Bottom of the lowest band, from local energies, in a body-centred tetragonal lattice with space group I4₁/amd

A particle in the infinite continuum has H = −∇² + V, where

V = −0.3 C₁ − 0.2 C₂
C₁ = cos x cos z − sin y sin z
C₂ = cos 2x sin y sin z + cos x cos 2y cos z

The coordinates are the phases bᵢ·r of the conventional cell's reciprocal basis, so ∇² = ∂x² + ∂y² + 0.75∂z², with energies in units of ħ²b₁²/2m. Reciprocal vectors G = (h, j, l) have integer entries with h + j + l even, and |G|² = h² + j² + 0.75l². Bound the least energy E₀, which is measured from V's mean.

Bounds are rounded outwards (lower ones down, upper ones up). Percentages come from the printed numbers.

Term by term V ≥ −(0.3×2 + 0.2×2) = −1, and subdividing the cell proves V ≥ v = −0.501. To improve on E₀ ≥ −0.501, write H = (∇ + ∇S)†·(∇ + ∇S) + ε, with S real and periodic. Here ε = V + ∇²S − |∇S|² is the local energy of exp(−S). The first term is nonnegative and annihilates exp(−S), so min ε ≤ E₀ ≤ max ε (Barta).

Build S from C₁ and C₂. Each symmetrized wave C below has −∇²C = tC, so its coefficient in ∇Cᵢ·∇Cⱼ is that in CᵢCⱼ times (tᵢ + tⱼ − t)/2.

wave | t | size at most
C₁ | 1.75 | 2
C₂ | 5.75 | 2
C₃ = cos 2x − cos 2y | 4 | 2
C₄ = cos x sin y sin 2z | 5 | 1
C₅ = cos 2x cos 2z + cos 2y cos 2z | 7 | 2
C₆ = cos 2x cos 2y | 8 | 1
C₇ = cos 3x sin y sin 2z − cos x sin 3y sin 2z | 13 | 2
C₈ = cos 4x + cos 4y | 16 | 2
C₉ = cos 4x cos 2z − cos 4y cos 2z | 19 | 2
C₁₀ = cos 4x cos 2y − cos 2x cos 4y | 20 | 2
C₁₁ = cos 3x sin 3y sin 2z | 21 | 1
C₁₂ = cos 4x cos 2y cos 2z + cos 2x cos 4y cos 2z | 23 | 2

C₁² = 1/2 + (1/4) C₃ − C₄ + (1/4) C₅, so |∇C₁|² = 7/8 − (1/16) C₃ + (3/4) C₄ − (7/16) C₅
C₁C₂ = −(1/4) C₃ + (1/2) C₄ + (1/4) C₅ + (1/2) C₆ + (1/4) C₇, so ∇C₁·∇C₂ = −(7/16) C₃ + (5/8) C₄ + (1/16) C₅ − (1/8) C₆ − (11/16) C₇
C₂² = 1/4 + (1/8) C₃ − (1/4) C₄ + (1/8) C₅ − (1/4) C₇ + (1/8) C₈ − (1/8) C₉ − (1/8) C₁₀ + (1/4) C₁₁ + (1/8) C₁₂, so |∇C₂|² = 23/16 + (15/32) C₃ − (13/16) C₄ + (9/32) C₅ + (3/16) C₇ − (9/32) C₈ + (15/32) C₉ + (17/32) C₁₀ − (19/16) C₁₁ − (23/32) C₁₂

For S = s₁C₁ + s₂C₂, ε has mean −0.875 s₁² − 1.4375 s₂², and its terms include C₁ times −0.3 − 1.75 s₁ and C₂ times −0.2 − 5.75 s₂.

The coefficients −6/35 and −4/115 would make ∇²S cancel V. Tuned for a term-by-term estimate, S = −0.17 C₁ − 0.035 C₂ gives
ε = −0.0270484375 − 0.0025 C₁ + 0.00125 C₂ + 0.00643828125 C₃ − 0.0281171875 C₄ + 0.01155546875 C₅ + 0.0014875 C₆ + 0.0079515625 C₇ + 0.00034453125 C₈ − 0.00057421875 C₉ − 0.00065078125 C₁₀ + 0.0014546875 C₁₁ + 0.00088046875 C₁₂.
The waves add up to at most 0.09535 in size, so E₀ ≥ −0.1224.

Tuned for the true minimum, S = −0.16 C₁ − 0.035 C₂ gives
ε = −0.0241609375 − 0.02 C₁ + 0.00125 C₂ + 0.00592578125 C₃ − 0.0252046875 C₄ + 0.01015546875 C₅ + 0.0014 C₆ + 0.0074703125 C₇ + 0.00034453125 C₈ − 0.00057421875 C₉ − 0.00065078125 C₁₀ + 0.0014546875 C₁₁ + 0.00088046875 C₁₂.
At (0, 0, π/2), ε ≈ −0.0441, and subdivision proves −0.0486 ≤ ε ≤ 0.031 everywhere.

Since min ε is concave in S, it can be maximized numerically, and then proved by subdivision. The listed waves join S in order of their terms' sizes in the last ε above. The shortfall is measured from the upper end of −0.027138 ≤ E₀ ≤ −0.027137, which Ritz's method and a Schur complement give in 658 fully symmetric functions (the ground state is positive, so it has that symmetry).

waves in S | rounded coefficients of C₁, C₂ | E₀ ≥ | relative shortfall | time
C₁ and C₂ | −0.16, −0.035 | −0.0486 | 79% | 0.3 s
+ C₄, C₅ | −0.17, −0.034 | −0.0418 | 54% | 1.3 s
+ C₃, C₇, C₁₂ | −0.17, −0.035 | −0.0301 | 11% | 0.7 s
+ C₆, C₈, C₉, C₁₀, C₁₁ | −0.17, −0.035 | −0.0287 | 5.8% | 0.8 s
+ 12 more from the previous row's ε | −0.17, −0.035 | −0.02727 | 0.49% | 1.4 s

The dual of the first row minimizes the energy over densities subject only to the uncertainty relation ⟨−∇²⟩ ≥ (49/64) ⟨C₁⟩²/⟨7/8 − (1/16) C₃ + (3/4) C₄ − (7/16) C₅⟩ and those for other mixtures of C₁ and C₂. These means are uncertified:

mean of | relaxed density | ground state
C₁ | 0.25 | 0.17
C₂ | 0.082 | 0.017
−∇² | 0.043 | 0.027

Second-order perturbation theory gives −0.3²×(1/2)/1.75 − 0.2²×(1/4)/5.75 ≈ −0.027453, which is provably too low, by about 1.2% of |E₀|.